A few dressed operators in place of all of T1 and T2: 10 electrons in 8 orbitals of the molecule CN=C=CCl

The molecule C₃H₄ClN (SMILES CN=C=CCl, with its heavy atoms numbered from the left). Bond lengths in Å: N–C3 1.21; C3–C4 1.30; C4–Cl 1.74. We keep 10 electrons in 8 localized RHF/6-31G* orbitals, and freeze the other 36. Filled in the mean field: 1 = σ(C4–Cl), 2 = sp(N), 3 = π(N–C3), 4 = p(Cl), 5 = π(C3–C4). Empty: 6 = π*(N–C3), 7 = π*(C3–C4), 8 = σ*(C4–Cl).

H = Σ h_pq E_pq + ½ Σ (pq|rs)(E_pq E_rs − δ_qr E_ps), where E_pq = a_p†a_q + b_p†b_q, and a and b annihilate up and down electrons. Our bounds are for this finite model, defined by these rounded integrals, with h_pq = h_qp, (pq|rs) = (qp|rs) = (rs|pq) and all others zero. Repulsion integrals under 12 were replaced by their mean field. All energies are in millihartree.
h11 = −3767, h22 = −3355, h33 = −3350, h44 = −2907, h55 = −3251, h66 = −3060, h77 = −3016, h88 = −2946, h12 = −2, h13 = 71, h15 = −2, h16 = 10, h18 = −144, h24 = 17, h25 = −116, h27 = 3, h34 = 2, h36 = −4, h45 = −98, h47 = 83, h57 = −45, h68 = −46, h78 = −2
(11|11) = 642, (11|22) = 175, (11|33) = 209, (11|44) = 432, (11|55) = 370, (11|66) = 238, (11|77) = 335, (11|88) = 556, (22|22) = 696, (22|33) = 493, (22|44) = 142, (22|55) = 255, (22|66) = 477, (22|77) = 349, (22|88) = 179, (33|33) = 526, (33|44) = 162, (33|55) = 313, (33|66) = 517, (33|77) = 387, (33|88) = 214, (44|44) = 524, (44|55) = 239, (44|66) = 176, (44|77) = 223, (44|88) = 398, (55|55) = 480, (55|66) = 357, (55|77) = 456, (55|88) = 386, (66|66) = 550, (66|77) = 431, (66|88) = 246, (77|77) = 492, (77|88) = 352, (88|88) = 545
(14|14) = 29, (15|15) = 16, (18|18) = 135, (23|23) = 33, (26|26) = 33, (27|27) = 54, (36|36) = 149, (48|48) = 19, (57|57) = 122, (58|58) = 16, (67|67) = 15, (78|78) = 15
(11|16) = −42, (11|18) = 15, (11|25) = −20, (11|27) = 39, (11|36) = −43, (11|38) = −24, (11|45) = 23, (11|57) = −86, (11|68) = −14, (22|16) = 22, (22|18) = 23, (22|25) = 14, (22|27) = −121, (22|36) = 136, (22|38) = 28, (22|47) = −20, (22|57) = 66, (33|16) = 25, (33|18) = 31, (33|25) = 26, (33|27) = −36, (33|36) = 48, (33|38) = 29, (33|47) = −23, (33|57) = 84, (44|16) = −24, (44|18) = −87, (44|27) = 20, (44|36) = −25, (44|38) = −18, (44|47) = 35, (44|57) = −36, (55|13) = −15, (55|18) = 94, (55|27) = 51, (55|36) = −75, (55|47) = −23, (55|57) = −24, (55|68) = −20, (66|16) = 26, (66|18) = 42, (66|25) = 25, (66|27) = −22, (66|38) = 25, (66|45) = −12, (66|47) = −26, (66|57) = 91, (77|13) = −12, (77|18) = 82, (77|25) = 12, (77|27) = 33, (77|36) = −60, (77|47) = −28, (77|57) = 32, (77|68) = −20, (88|16) = −34, (88|18) = 50, (88|25) = −21, (88|27) = 41, (88|36) = −46, (88|38) = −23, (88|45) = 15, (88|57) = −93, (88|68) = −18
(13|36) = 13, (14|15) = 12, (14|48) = −20, (15|17) = −12, (15|58) = 14, (15|78) = −14, (16|57) = 18, (17|58) = −12, (17|78) = 12, (18|27) = 13, (18|36) = −12, (18|47) = −19, (18|57) = −37, (18|68) = −18, (23|26) = 29, (25|57) = 31, (27|36) = −64, (36|57) = −20, (36|68) = 14, (38|57) = 15, (45|57) = −14, (58|78) = −15

Can we bound the energy E of the lowest singlet to within 2 with a few well-chosen sums of cubic operators? The variational 2-RDM (two-electron reduced density matrix) lower bound, or bootstrap, is a semidefinite program. Its unknowns are the one- and two-body moments (expectation values), and it minimizes ⟨H⟩ under conditions that the true state meets. The moments that it finds, the minimizer, need not be those of any state. They can be taken real, and averaged over spin rotations. We start with the sum rules ⟨N⟩ = 10, ⟨E_pq N⟩ = 10⟨E_pq⟩ and ⟨S²⟩ = 0, and with ⟨O†O⟩ ≥ 0 for every O that removes two electrons (the P condition), adds two (Q) or moves one (G). The three-index conditions T1 and T2 are large, so we impose them only on a few chosen operators, such as eigenvectors of their matrices at the current minimizer. Each can give a separate inequality, or a row of a small matrix, which covers their combinations too. At each step we try further conditions, shortlist them by their results, and from that list keep the cheapest that meets the target, or else the cheapest that gains at least half as much as the best.

For orbital 1, say, α1 = a1†a1, β1 = b1†b1, α1′ = 1 − α1, n1 = E11, m1 = 2 − n1, S1 is its spin, and z1 and d1 project on zero and double occupation. A configuration lists the number of electrons in each orbital. The upper bound comes from a truncated configuration-interaction (CI) trial state, here multireference CISD (up to two electrons moved from 22222000 or 22022200), at −19459.17. Its main configurations, with their weights rounded down, are 22222000 93.7%, 22022200 2.2%, 22220020 1.6%, 21122110 0.75%, 02222002 0.67%, 12221011 0.17%. We build several such states with the help of full CI, which is affordable here, and pick one with a small error. Full CI also guides the search, by showing how much is left to gain. Numbers are computed in floating point unless they are called proved. Proved bounds are rounded outwards. Unproved energies and gains can be off by 1 in their last digit, as we round them so that they add up. Working uses the printed numbers, an expectation value given without working uses the unrounded moments, and a 0 may be a small number rounded.

Step 1. P, Q and G give −19467.78, which leaves a gap of 8.61. We show a few of the moments, rounded, in units of 10⁻⁴. We mostly pick ones that differ a lot from the trial state's, or that a test below depends on.
moment | meaning | trial state | minimizer
m2n7 | holes in sp(N) times electrons in π*(C3–C4) | 135 | 302
m3n8 | holes in π(N–C3) times electrons in σ*(C4–Cl) | 30 | 296
m5n7 | holes in π(C3–C4) times electrons in π*(C3–C4) | 720 | 906
m5n8 | holes in π(C3–C4) times electrons in σ*(C4–Cl) | 30 | 322
n6n8 | electrons in π*(N–C3) times electrons in σ*(C4–Cl) | 16 | 300
E81² | a pair from σ(C4–Cl) to σ*(C4–Cl) | −1625 | −1883
E61E75 | electrons from σ(C4–Cl) to π*(N–C3) and from π(C3–C4) to π*(C3–C4) | −336 | −1038
Against the trial state, the minimizer changes the terms of H that move no electrons by +15.8. Among the others, it saves most on moving a pair from σ(C4–Cl) to σ*(C4–Cl) (−3.5), then two electrons from σ(C4–Cl) and π(C3–C4) to π*(N–C3) and π*(C3–C4) (−2.5), then a pair from π(C3–C4) to π*(C3–C4) (−2.2).
With K = n6 + n7 + n8 electrons excited, ⟨K(K − 1)⟩/⟨K⟩ would be 1 for double excitations alone. It is 1.04 in the trial state and 1.88 in the minimizer, whose excitations come in larger bunches.

Erdahl's T1 condition is ⟨O†O + OO†⟩ ≥ 0 for any sum O of products of three annihilators. The three-body terms cancel. T2 is like T1, but for products of a creator followed by two annihilators.
We count one eigenvector for each spin multiplet, and mark the quartets with a star. T1's lowest eigenvalues are −66, −66, −56, −49, −48, −43, −42, −40, −36, −34, −30, −30*. T2's lowest eigenvalues are −136, −123, −109, −101, −84, −83, −78, −77, −76, −74, −72, −71. The lowest eigenvector of T2 begins 0.43 b7†b7b5 + 0.39 a7†a7b5 + 0.31 a5†b5a5 − 0.22 b8†b8b5 − 0.21 b3†b8b5. These terms carry 53% of its weight, and on their own give ⟨O†O + OO†⟩ = 1038, so the small terms are what makes it negative.

To find the numbered tests, we scan thousands of simple three-index inequalities at the minimizer, and pick a few that it breaks, favouring short ones with a large estimated gain.

(1) This tests a diagonal element of T1 on sp(N), π(C3–C4) and π*(C3–C4), with u = a2a5a7, writing (u,v) for ⟨u†v + vu†⟩.
(u,u) = ⟨α2α5α7 + α2′α5′α7′⟩ = ⟨½ n7 + ¼ m2m5 − ¼ m2n7 − ¼ m5n7 + ⅓ S2·S5 + ⅓ S2·S7 + ⅓ S5·S7⟩ = ½(596) + ¼(127) − ¼(302) − ¼(906) + ⅓(2) + ⅓(−64) + ⅓(−49) = −9.25, which is impossible. The trial state gives 6.3. Mixing in 9.25/15.55 ≈ 59% of the trial state would repair it, so alone it can close at most that much of the gap.

T2′ extends T2 by letting each of its two squares add its own single annihilators, on any of the same orbitals, to O. Three sets in braces give the orbitals for each of O's three factors. Eigenvectors halfway to the trial state are taken at the mean of its moments and the minimizer's. Hastings's perturbative operators are [T, a_p] for empty p and [T†, a_p] for filled p, where T = ½ Σ (pi|qj) E_pi E_qj/(ε_i + ε_j − ε_p − ε_q), over filled i, j and empty p, q, has the double excitations of first-order perturbation theory, and ε is the diagonal of the Fock matrix.
A condition's cost is its number of Lagrange multipliers: one for an equation or inequality, and r(r + 1)/2 for each spin block with r rows, which makes 6304 for P, Q and G. Its gain is the rise in the bound when we add it and solve again.
To search for good orbitals for a type of condition, we estimate the gains of many choices, solve with up to three of the most promising, and list the best. Other candidates may just take the orbitals of a numbered test. In all we solve with 13 conditions, and list 12.
condition | cost | gain
lowest T2 eigenvector | 1 | 0.50
(1) alone | 1 | 0.10
10 lowest T1 eigenvectors as separate inequalities | 10 | 0.93
10 lowest T2 eigenvectors as separate inequalities | 10 | 0.98
10 lowest T1 eigenvectors halfway to the trial state as one matrix | 46 | 1.40
10 lowest T1 eigenvectors as one matrix | 55 | 1.20
10 lowest T2 eigenvectors as one matrix | 55 | 1.15
10 lowest T2 eigenvectors halfway to the trial state as one matrix | 55 | 1.76
20 lowest T1 eigenvectors as one matrix | 146 | 1.53
T2 on {5,7}†{1,6}{3,8} | 172 | 0.57
T2′ on the commutators [H, a_p] | 300 | 0.00
T2′ on the perturbative operators | 300 | 0.48
We keep the 10 lowest T2 eigenvectors as separate inequalities, and the gap falls to 7.63.

Step 2.
moment | meaning | trial state | minimizer
m1n8 | holes in σ(C4–Cl) times electrons in σ*(C4–Cl) | 303 | 407
m5n8 | holes in π(C3–C4) times electrons in σ*(C4–Cl) | 30 | 189
n7n8 | electrons in π*(C3–C4) times electrons in σ*(C4–Cl) | 32 | 178
E75² | a pair from π(C3–C4) to π*(C3–C4) | −2543 | −2718
E81² | a pair from σ(C4–Cl) to σ*(C4–Cl) | −1625 | −1864
⟨K(K − 1)⟩/⟨K⟩ is 1.48, against 1.04 in the trial state.

T1's lowest eigenvalues are −38, −35, −34, −31, −30, −27, −26, −22, −22*, −21, −17, −17. T2's lowest eigenvalues are −60, −58, −56, −55, −51, −49, −48, −46, −44, −44, −42, −42. The lowest eigenvector of T2 begins 0.37 b7†b7b5 + 0.31 a7†a7b5 + 0.28 a5†b5a5 − 0.27 b8†b8b5 − 0.24 a2†b5a2. These terms carry 44% of its weight, and on their own give ⟨O†O + OO†⟩ = 189.

(2) This tests the amplitude for moving two electrons from σ(C4–Cl) and π*(C3–C4) to π(C3–C4) and σ*(C4–Cl) with the T2 operators u = E78a1, v = E51a1 and w = E76a1.
(u,u) = ⟨n8 + ½ m1n7 − ½ m1n8 − ½ n7n8 − 2 S7·S8⟩ = 273 + ½(84) − ½(407) − ½(178) − 2(−4) = 30.5
(v,v) = ⟨½ m5 + z1 − ½ m1m5⟩ = ½(471) + 91 − ½(105) = 274
(w,w) = ⟨n6 − ½ m1n6 + ½ m1n7 − ½ n6n7 − 2 S6·S7⟩ = 639 − ½(137) + ½(84) − ½(203) − 2(19) = 473
(u,v) = ⟨½ E51E87⟩ = ½(233) = 116.5
(u,w) = ⟨E86 − ½ E86m1 + E76E87⟩ = 117 − ½(22) + (−3) = 103
(v,w) = ⟨½ E15E76⟩ = ½(−21) = −10.5
For O = 4u − 2v − w, (O,O) = 16(30.5) + 4(274) + 473 − 16(116.5) − 8(103) + 4(−10.5) = −673, which is impossible. The trial state gives 629. So alone it can close at most 673/1302 ≈ 52% of the gap.

We solve with 11 conditions, and list 10.
condition | cost | gain
lowest T1 eigenvector | 1 | 0.42
(2) alone | 1 | 0.07
10 lowest T1 eigenvectors as separate inequalities | 10 | 0.92
10 lowest T2 eigenvectors as separate inequalities | 10 | 1.27
20 lowest T2 eigenvectors as separate inequalities | 20 | 1.34
10 lowest T1 eigenvectors halfway to the trial state as one matrix | 39 | 1.24
10 lowest T1 eigenvectors as one matrix | 46 | 1.12
10 lowest T2 eigenvectors as one matrix | 55 | 1.61
T2 on {1,3,8}†{7}{2,5,7} | 141 | 0.08
10 lowest T2 eigenvectors in one matrix with those kept | 210 | 1.93
We keep the 10 lowest T2 eigenvectors as separate inequalities, and the gap falls to 6.36.

Step 3.
moment | meaning | trial state | minimizer
z2 | sp(N) empty | 15 | 37
m1n6 | holes in σ(C4–Cl) times electrons in π*(N–C3) | 14 | 178
n6n8 | electrons in π*(N–C3) times electrons in σ*(C4–Cl) | 16 | 165
S2·S7 | spin correlation of sp(N) and π*(C3–C4) | −68 | −77
E81² | a pair from σ(C4–Cl) to σ*(C4–Cl) | −1625 | −1798
⟨K(K − 1)⟩/⟨K⟩ is 1.48, against 1.04 in the trial state.

T1's lowest eigenvalues are −36, −34, −33, −30, −26, −25, −22, −20, −18, −14*, −13, −13. T2's lowest eigenvalues are −57, −55, −51, −50, −47, −43, −42, −41, −39, −38, −37, −36. The lowest eigenvector of T2 begins 0.43 a1†a6b1 + 0.33 b1†b6b1 + 0.27 a3†a8b1 + 0.25 a3†a6b1 + 0.20 a6†b6a6. These terms carry 47% of its weight, and on their own give ⟨O†O + OO†⟩ = 1145.

(3) This tests the spins and occupations of sp(N), π(C3–C4) and π*(C3–C4) with the T2 operators u = b2†a2a7 and v = b5†a5a7.
(u,u) = ⟨α2β2′α7 + α2′β2α7′⟩ = ⟨½ m2 − z2 + ⅔ S2·S7⟩ = ½(169) − 37 + ⅔(−77) ≈ −3.8, which is already impossible
(v,v) = ⟨α5β5′α7 + α5′β5α7′⟩ = ⟨½ m5 − z5 + ⅔ S5·S7⟩ = ½(466) − 198 + ⅔(−26) ≈ 17.7
(u,v) = ⟨−a2†b5†b2a5⟩ = ⟨⅔ S2·S5⟩ = ⅔(−13) ≈ −8.7
For O = 3u + v, (O,O) = 9(−3.8) + 17.7 + 6(−8.7) ≈ −69, which is impossible. The trial state gives 15.2. So alone it can close at most 69/84.2 ≈ 82% of the gap.

We solve with 11 conditions, and list 10.
condition | cost | gain
(3) alone | 1 | 0.04
10 lowest T1 eigenvectors as separate inequalities | 10 | 0.33
10 lowest T2 eigenvectors as separate inequalities | 10 | 0.30
10 lowest T1 eigenvectors as one matrix | 46 | 0.41
10 lowest T1 eigenvectors halfway to the trial state as one matrix | 46 | 0.48
10 lowest T2 eigenvectors as one matrix | 55 | 0.50
20 lowest T1 eigenvectors as one matrix | 146 | 0.61
20 lowest T2 eigenvectors as one matrix | 159 | 0.68
T1 on {1}{5,7,8}{3,5,6,8} | 255 | 0.18
10 lowest T2 eigenvectors in one matrix with those kept | 465 | 1.06
We keep the 20 lowest T1 eigenvectors as one matrix, and the gap falls to 5.75.

Step 4.
moment | meaning | trial state | minimizer
z1 | σ(C4–Cl) empty | 69 | 83
m3n8 | holes in π(N–C3) times electrons in σ*(C4–Cl) | 30 | 158
n6n8 | electrons in π*(N–C3) times electrons in σ*(C4–Cl) | 16 | 141
E81² | a pair from σ(C4–Cl) to σ*(C4–Cl) | −1625 | −1784
E51E87 | electrons from σ(C4–Cl) to π(C3–C4) and from π*(C3–C4) to σ*(C4–Cl) | 163 | 239
Against the trial state, the minimizer changes the terms of H that move no electrons by +11.2. Among the others, it saves most on moving a pair from σ(C4–Cl) to σ*(C4–Cl) (−2.1), then two electrons from sp(N) and π(N–C3) to π*(N–C3) and π*(C3–C4) (−2.0), then a pair from π(C3–C4) to π*(C3–C4) (−1.4).
⟨K(K − 1)⟩/⟨K⟩ is 1.43, against 1.04 in the trial state.

T1's lowest eigenvalues are −21, −20, −17, −16, −14, −13, −11, −9.9*, −9.4, −7.8, −6.2, −4.8*. T2's lowest eigenvalues are −34, −33, −31, −30, −28, −28, −27, −26, −25, −24, −23, −23.

(4) This tests the amplitude for moving two electrons from σ(C4–Cl) and π*(C3–C4) to π(C3–C4) and σ*(C4–Cl) with the T2 operators u = b1†a1a8, v = b5†a1a7 and w = b5†a5a6.
(u,u) = ⟨α1β1′α8 + α1′β1α8′⟩ = ⟨½ m1 − z1 + ⅔ S1·S8⟩ = ½(197) − 83 + ⅔(−13) ≈ 6.8
(v,v) = ⟨α1β5′α7 + α1′β5α7′⟩ = ⟨½ m1 − ¼ m1m5 − ¼ m1n7 + ¼ m5n7 + ⅓ S1·S5 + ⅓ S1·S7 + ⅓ S5·S7⟩ = ½(197) − ¼(81) − ¼(105) + ¼(831) + ⅓(−18) + ⅓(5) + ⅓(−31) ≈ 245
(w,w) = ⟨α5β5′α6 + α5′β5α6′⟩ = ⟨½ m5 − z5 + ⅔ S5·S6⟩ = ½(456) − 189 + ⅔(−10) ≈ 32
(u,v) = ⟨−a8†b5†b1a7⟩ = ⟨−⅓ E51E87 − ⅙ E81E57⟩ = −⅓(239) − ⅙(−139) = −56.5
(u,w) = 0
(v,w) = ⟨a1†a7†a6a5⟩ = ⟨⅙ E15E76 − ⅙ E75E16⟩ = ⅙(−41) − ⅙(105) ≈ −24.3
For O = 5u + v + w, (O,O) = 25(6.8) + 245 + 32 + 10(−56.5) + 10(0) + 2(−24.3) ≈ −167, which is impossible. The trial state gives 85.

We solve with 11 conditions, and list 10.
condition | cost | gain
(4) with any coefficients | 6 | 0.09
10 lowest T1 eigenvectors as separate inequalities | 10 | 0.21
10 lowest T2 eigenvectors as separate inequalities | 10 | 0.35
10 lowest T1 eigenvectors as one matrix | 46 | 0.29
10 lowest T1 eigenvectors halfway to the trial state as one matrix | 46 | 0.34
10 lowest T2 eigenvectors as one matrix | 55 | 0.50
20 lowest T2 eigenvectors as one matrix | 159 | 0.71
10 lowest T1 eigenvectors in one matrix with those kept | 340 | 0.44
T1 on {1,3}{6,8}{5,6,7,8} | 355 | 0.04
10 lowest T2 eigenvectors in one matrix with those kept | 465 | 0.91
We keep the 10 lowest T2 eigenvectors as one matrix, and the gap falls to 5.25.

Step 5.
moment | meaning | trial state | minimizer
n7 | electrons in π*(C3–C4) | 497 | 577
z1 | σ(C4–Cl) empty | 69 | 82
m3m5 | holes in π(N–C3) times holes in π(C3–C4) | 30 | 113
E81² | a pair from σ(C4–Cl) to σ*(C4–Cl) | −1625 | −1785
E51E87 | electrons from σ(C4–Cl) to π(C3–C4) and from π*(C3–C4) to σ*(C4–Cl) | 163 | 220
⟨K(K − 1)⟩/⟨K⟩ is 1.29, against 1.04 in the trial state.

T1's lowest eigenvalues are −15, −13, −11, −11, −11*, −9.9, −8.5*, −8.3, −7.5, −6.3, −5.6*, −5.0. T2's lowest eigenvalues are −30, −28, −27, −25, −24, −22, −22, −21, −21, −20, −18, −17. The lowest eigenvector of T2 begins 0.35 b3†b6b3 + 0.28 a3†b6a3 − 0.25 a5†b6a5 + 0.23 b7†b7b6 − 0.23 b5†b6b5. These terms carry 37% of its weight, and on their own give ⟨O†O + OO†⟩ = 303.

(5) This tests the amplitude for moving two electrons from σ(C4–Cl) and π*(C3–C4) to π(C3–C4) and σ*(C4–Cl) with the T2 operators u = b1†a1a8, v = b1†a1a3 and w = b5†a1a7.
(u,u) = ⟨α1β1′α8 + α1′β1α8′⟩ = ⟨½ m1 − z1 + ⅔ S1·S8⟩ = ½(196) − 82 + ⅔(−15) = 6
(v,v) = ⟨α1β1′α3 + α1′β1α3′⟩ = ⟨½ m1 − z1 + ⅔ S1·S3⟩ = ½(196) − 82 + ⅔(−2) ≈ 14.7
(w,w) = ⟨α1β5′α7 + α1′β5α7′⟩ = ⟨½ m1 − ¼ m1m5 − ¼ m1n7 + ¼ m5n7 + ⅓ S1·S5 + ⅓ S1·S7 + ⅓ S5·S7⟩ = ½(196) − ¼(64) − ¼(64) + ¼(820) + ⅓(−16) + ⅓(5) + ⅓(−25) = 259
(u,v) = ⟨−a8†a3α1′ + a8†a3β1′⟩ = ⟨⅙ E83m1 − ⅓ E81E13⟩ = ⅙(−5) − ⅓(5) = −2.5
(u,w) = ⟨−a8†b5†b1a7⟩ = ⟨−⅓ E51E87 − ⅙ E81E57⟩ = −⅓(220) − ⅙(−148) ≈ −49
(v,w) = ⟨−a7†b1†b5a3⟩ = ⟨−⅙ E13E75 − ⅓ E73E15⟩ = −⅙(4) − ⅓(−6) ≈ 1.3
For O = 6u + v + w, (O,O) = 36(6) + 14.7 + 259 + 12(−2.5) + 12(−49) + 2(1.3) ≈ −126, which is impossible. The trial state gives 105.

We solve with 11 conditions, and list 10.
condition | cost | gain
(5) with any coefficients | 6 | 0.03
10 lowest T1 eigenvectors as separate inequalities | 10 | 0.19
10 lowest T2 eigenvectors as separate inequalities | 10 | 0.31
10 lowest T1 eigenvectors halfway to the trial state as one matrix | 34 | 0.31
10 lowest T1 eigenvectors as one matrix | 39 | 0.27
10 lowest T2 eigenvectors as one matrix | 55 | 0.39
10 lowest T2 eigenvectors halfway to the trial state as one matrix | 55 | 0.49
10 lowest T1 eigenvectors in one matrix with those kept | 321 | 0.40
T1 on {3,6}{1,6,7}{1,6,8} | 345 | 0.07
10 lowest T2 eigenvectors in one matrix with those kept | 820 | 0.83
We keep the 10 lowest T2 eigenvectors halfway to the trial state as one matrix, and the gap falls to 4.76.

Step 6. The unit is now 10⁻⁵.
moment | meaning | trial state | minimizer
m5 | holes in π(C3–C4) | 3797 | 4524
n7 | electrons in π*(C3–C4) | 4970 | 5830
z1 | σ(C4–Cl) empty | 694 | 812
E81² | a pair from σ(C4–Cl) to σ*(C4–Cl) | −16253 | −17771
E51E87 | electrons from σ(C4–Cl) to π(C3–C4) and from π*(C3–C4) to σ*(C4–Cl) | 1634 | 2083
⟨K(K − 1)⟩/⟨K⟩ is 1.27, against 1.04 in the trial state.

T1's lowest eigenvalues are −156, −125, −109, −95, −80, −78, −71, −67*, −66, −54, −46, −45*. T2's lowest eigenvalues are −223, −215, −201, −196, −193, −191, −180, −177, −170, −167*, −165, −162. The lowest eigenvector of T2 begins 0.35 b3†b8b1 − 0.30 b5†b8b1 + 0.25 a3†b8a1 − 0.23 a8†b8a7 − 0.22 a5†b8a1. These terms carry 38% of its weight, and on their own give ⟨O†O + OO†⟩ = 44.

(6) This tests the amplitude for moving two electrons from σ(C4–Cl) and π*(C3–C4) to π(C3–C4) and σ*(C4–Cl) with the T2 operators u = b1†a1a8, v = b5†a1a7 and w = b8†a6a8.
(u,u) = ⟨α1β1′α8 + α1′β1α8′⟩ = ⟨½ m1 − z1 + ⅔ S1·S8⟩ = ½(1936) − 812 + ⅔(−149) ≈ 57
(v,v) = ⟨α1β5′α7 + α1′β5α7′⟩ = ⟨½ m1 − ¼ m1m5 − ¼ m1n7 + ¼ m5n7 + ⅓ S1·S5 + ⅓ S1·S7 + ⅓ S5·S7⟩ = ½(1936) − ¼(632) − ¼(643) + ¼(8300) + ⅓(−95) + ⅓(−51) + ⅓(−233) ≈ 2598
(w,w) = ⟨α6α8β8′ + α6′α8′β8⟩ = ⟨½ n8 − d8 + ⅔ S6·S8⟩ = ½(2373) − 905 + ⅔(−77) ≈ 230
(u,v) = ⟨−a8†b5†b1a7⟩ = ⟨−⅓ E51E87 − ⅙ E81E57⟩ = −⅓(2083) − ⅙(−1453) ≈ −452
(u,w) = ⟨−a1†b8†b1a6⟩ = ⟨⅙ E86m1 − ⅓ E81E16⟩ = ⅙(199) − ⅓(−8) ≈ 36
(v,w) = 0
For O = 6u + v − w, (O,O) = 36(57) + 2598 + 230 + 12(−452) − 12(36) − 2(0) = −976, which is impossible. The trial state gives 771. So alone it can close at most 976/1747 ≈ 56% of the gap.

We solve with 11 conditions, and list 10.
condition | cost | gain
lowest T1 eigenvector | 1 | 0.07
(6) alone | 1 | 0.02
10 lowest T1 eigenvectors as separate inequalities | 10 | 0.17
10 lowest T2 eigenvectors as separate inequalities | 10 | 0.28
10 lowest T1 eigenvectors as one matrix | 46 | 0.24
10 lowest T2 eigenvectors as one matrix | 46 | 0.34
10 lowest T2 eigenvectors halfway to the trial state as one matrix | 46 | 0.35
T2 on {1,5}†{1}{6,7,8} | 99 | 0.01
10 lowest T1 eigenvectors in one matrix with those kept | 340 | 0.35
10 lowest T2 eigenvectors in one matrix with those kept | 1226 | 0.89
We keep the 10 lowest T2 eigenvectors in one matrix with those kept, and the gap falls to 3.87.

We stop here, at our limit of six steps.

These six additions cost 1502, and fall short of the target. Leaving out each addition in turn would lose 0.00, 0.00, 0.06, 0.00, 0.00 and 0.89. For comparison, P, Q and G would leave 4.91 with all of T1 at a cost of 15792, or 1.66 with all of T2′ at a cost of 164856.

For the conditions that we kept, the Lagrange multipliers write H as a constant plus terms with nonnegative expectation values (a sum-of-squares certificate, too long to print). Rounding them and the trial state, checking in exact arithmetic and rounding the result outwards proves −19463.04 ≤ E ≤ −19459.16.
Evaluating the certificate in the trial state shows where the remaining gap is, rounded so as to add up: 0.07 in P, 0.70 in Q, 1.77 in G, 0.12 in step 3's addition and 1.21 in step 6's addition. The other conditions have under 0.01 each. Full CI gives −19460.57, so 1.40 of the gap is the trial state's own error.